A contact force in a linear-plus-quartic potential

(a) A particle on the line has H = −d²/dx² − δ(x) + V with V = x⁴ − 2|x| (ħ²/2m = 1). Enclose its lowest energy E₀.
(b) As in (a), with H = −d²/dx² − 3δ(x) + V.

Bounds are rounded outwards (lower ones down, upper ones up). Gaps and percentages come from the rounded numbers as printed.

(a) The ground state is even, so work on x > 0. The energy is ∫(ψ′² + Vψ²) − (1/2)ψ(0)². Completing the square with any W gives ∫((ψ′ + Wψ)² + Uψ²), with U = V + W′ − W², plus a boundary term. The boundary term is (W(0) − 1/2)ψ(0)², so W(0) = 1/2 gives E₀ ≥ inf U.

For W = 1/2, U = x⁴ − 2x − 1/4, and
  U + 29/20 = x⁴ − 2x + 6/5 = (x² − 5/8)² + (5/4)(x − 4/5)² + 3/320 ≥ 0
so E₀ ≥ −29/20 = −1.45.

With W = 1/2 + ax + bx², inf U is largest near a = −0.414 and b = 1.00. For W = 1/2 − 2x/5 + x², U = x⁴ − 2x + 2x − 2/5 − (x⁴ − 4x³/5 + 29x²/25 − 2x/5 + 1/4), and
  U + 2/3 = 4x³/5 − 29x²/25 + 2x/5 + 1/60 = (4/5)x(x − 3/4)² + (1/25)(x − 5/8)² + 1/960 ≥ 0
so E₀ ≥ −2/3 > −0.667.

Upper bound. In this form of the energy a trial state needs no condition at 0. Take ψ = (1 + 2x)φ with φ = e^(−2x), so that ψ′/φ = −4x. Averaging over the normalized φ², ⟨xⁿ⁺¹⟩/⟨xⁿ⟩ = (n + 1)/4, so ⟨x⟩ = 1/4, ⟨x²⟩ = 1/8, ⟨x³⟩ = 3/32, ⟨x⁴⟩ = 3/32, ⟨x⁵⟩ = 15/128 and ⟨x⁶⟩ = 45/256. Then
  norm = ⟨4x² + 4x + 1⟩ = 1/2 + 1 + 1 = 5/2
  kinetic = ⟨16x²⟩ = 2
  potential = ⟨4x⁶ + 4x⁵ + x⁴ − 8x³ − 8x² − 2x⟩ = 45/64 + 15/32 + 3/32 − 3/4 − 1 − 1/2 = −63/64
Also ψ(0)²/∫φ² = 4, so E₀ ≤ (2 − 63/64 − 2)/(5/2) = −63/160 < −0.393.

Take ψ = (1 + 2x + 6x²)φ with φ = e^(−3x), so that ψ′/φ = −18x² + 6x − 1. Averaging over the normalized φ², ⟨xⁿ⁺¹⟩/⟨xⁿ⟩ = (n + 1)/6, so ⟨x⟩ = 1/6, ⟨x²⟩ = 1/18, ⟨x³⟩ = 1/36, ⟨x⁴⟩ = 1/54, ⟨x⁵⟩ = 5/324, ⟨x⁶⟩ = 5/324, ⟨x⁷⟩ = 35/1944 and ⟨x⁸⟩ = 35/1458. Then
  norm = ⟨36x⁴ + 24x³ + 16x² + 4x + 1⟩ = 2/3 + 2/3 + 8/9 + 2/3 + 1 = 35/9
  kinetic = ⟨324x⁴ − 216x³ + 72x² − 12x + 1⟩ = 6 − 6 + 4 − 2 + 1 = 3
  potential = ⟨36x⁸ + 24x⁷ + 16x⁶ − 68x⁵ − 47x⁴ − 32x³ − 8x² − 2x⟩ = 70/81 + 35/81 + 20/81 − 85/81 − 47/54 − 8/9 − 4/9 − 1/3 = −331/162
Also ψ(0)²/∫φ² = 6, so E₀ ≤ (3 − 331/162 − 3)/(35/9) = −331/630 < −0.525.

So −0.667 ≤ E₀ ≤ −0.525, a gap of 17% of the height above the sum of min V and the bare contact level (0.844). Numerically (uncertified) E₀ ≈ −0.5969. On the same scale the lower bounds −1.450 and −0.667 miss it by 101% and 8.3%, and the upper bounds −0.393 and −0.525 by 24% and 8.5%.

(b) The energy is ∫(ψ′² + Vψ²) − (3/2)ψ(0)². The boundary term is (W(0) − 3/2)ψ(0)², so W(0) = 3/2 gives E₀ ≥ inf U.

For W = 3/2, U = x⁴ − 2x − 9/4, and
  U + 69/20 = x⁴ − 2x + 6/5 = (x² − 5/8)² + (5/4)(x − 4/5)² + 3/320 ≥ 0
so E₀ ≥ −69/20 = −3.45.

With W = 3/2 + ax, inf U is largest near a = −0.711. For W = 3/2 − 2x/3, U = x⁴ − 2x − 2/3 − (4x²/9 − 2x + 9/4), and
  U + 107/36 = x⁴ − 4x²/9 + 1/18 = (x² − 2/9)² + 1/162 ≥ 0
so E₀ ≥ −107/36 > −2.973.

With W = 3/2 + ax + bx², inf U is largest near a = −0.580 and b = 0.564. For W = 3/2 − 7x/12 + x²/2, U = x⁴ − 2x + x − 7/12 − (x⁴/4 − 7x³/12 + 265x²/144 − 7x/4 + 9/4), and
  U + 17/6 = 3x⁴/4 + 7x³/12 − 265x²/144 + 3x/4 = x(x − 2/3)²(3x/4 + 527/384) + (27/128)x(x − 22/27)² ≥ 0
so E₀ ≥ −17/6 > −2.834.

Upper bound. Take ψ = (1 + x/2)φ with φ = e^(−2x), so that ψ′/φ = −x − 3/2. Averaging over the normalized φ², ⟨xⁿ⁺¹⟩/⟨xⁿ⟩ = (n + 1)/4, so ⟨x⟩ = 1/4, ⟨x²⟩ = 1/8, ⟨x³⟩ = 3/32, ⟨x⁴⟩ = 3/32, ⟨x⁵⟩ = 15/128 and ⟨x⁶⟩ = 45/256. Then
  norm = ⟨x²/4 + x + 1⟩ = 1/32 + 1/4 + 1 = 41/32
  kinetic = ⟨x² + 3x + 9/4⟩ = 1/8 + 3/4 + 9/4 = 25/8
  potential = ⟨x⁶/4 + x⁵ + x⁴ − x³/2 − 2x² − 2x⟩ = 45/1024 + 15/128 + 3/32 − 3/64 − 1/4 − 1/2 = −555/1024
Also ψ(0)²/∫φ² = 4, so E₀ ≤ (25/8 − 555/1024 − 6)/(41/32) = −3499/1312 < −2.666.

Take ψ = (1 + 3x/2 + 3x²/2)φ with φ = e^(−3x), so that ψ′/φ = −9x²/2 − 3x/2 − 3/2. Averaging over the normalized φ², ⟨xⁿ⁺¹⟩/⟨xⁿ⟩ = (n + 1)/6, so ⟨x⟩ = 1/6, ⟨x²⟩ = 1/18, ⟨x³⟩ = 1/36, ⟨x⁴⟩ = 1/54, ⟨x⁵⟩ = 5/324, ⟨x⁶⟩ = 5/324, ⟨x⁷⟩ = 35/1944 and ⟨x⁸⟩ = 35/1458. Then
  norm = ⟨9x⁴/4 + 9x³/2 + 21x²/4 + 3x + 1⟩ = 1/24 + 1/8 + 7/24 + 1/2 + 1 = 47/24
  kinetic = ⟨81x⁴/4 + 27x³/2 + 63x²/4 + 9x/2 + 9/4⟩ = 3/8 + 3/8 + 7/8 + 3/4 + 9/4 = 37/8
  potential = ⟨9x⁸/4 + 9x⁷/2 + 21x⁶/4 − 3x⁵/2 − 8x⁴ − 21x³/2 − 6x² − 2x⟩ = 35/648 + 35/432 + 35/432 − 5/216 − 4/27 − 7/24 − 1/3 − 1/3 = −74/81
Also ψ(0)²/∫φ² = 6, so E₀ ≤ (37/8 − 74/81 − 9)/(47/24) = −3427/1269 < −2.700.

So −2.834 ≤ E₀ ≤ −2.700, a gap of 19% of the height above the sum of min V and the bare contact level (0.718). Numerically (uncertified) E₀ ≈ −2.7227. On the same scale the lower bounds −3.450, −2.973 and −2.834 miss it by 101%, 35% and 16%, and the upper bounds −2.666 and −2.700 by 7.9% and 3.2%.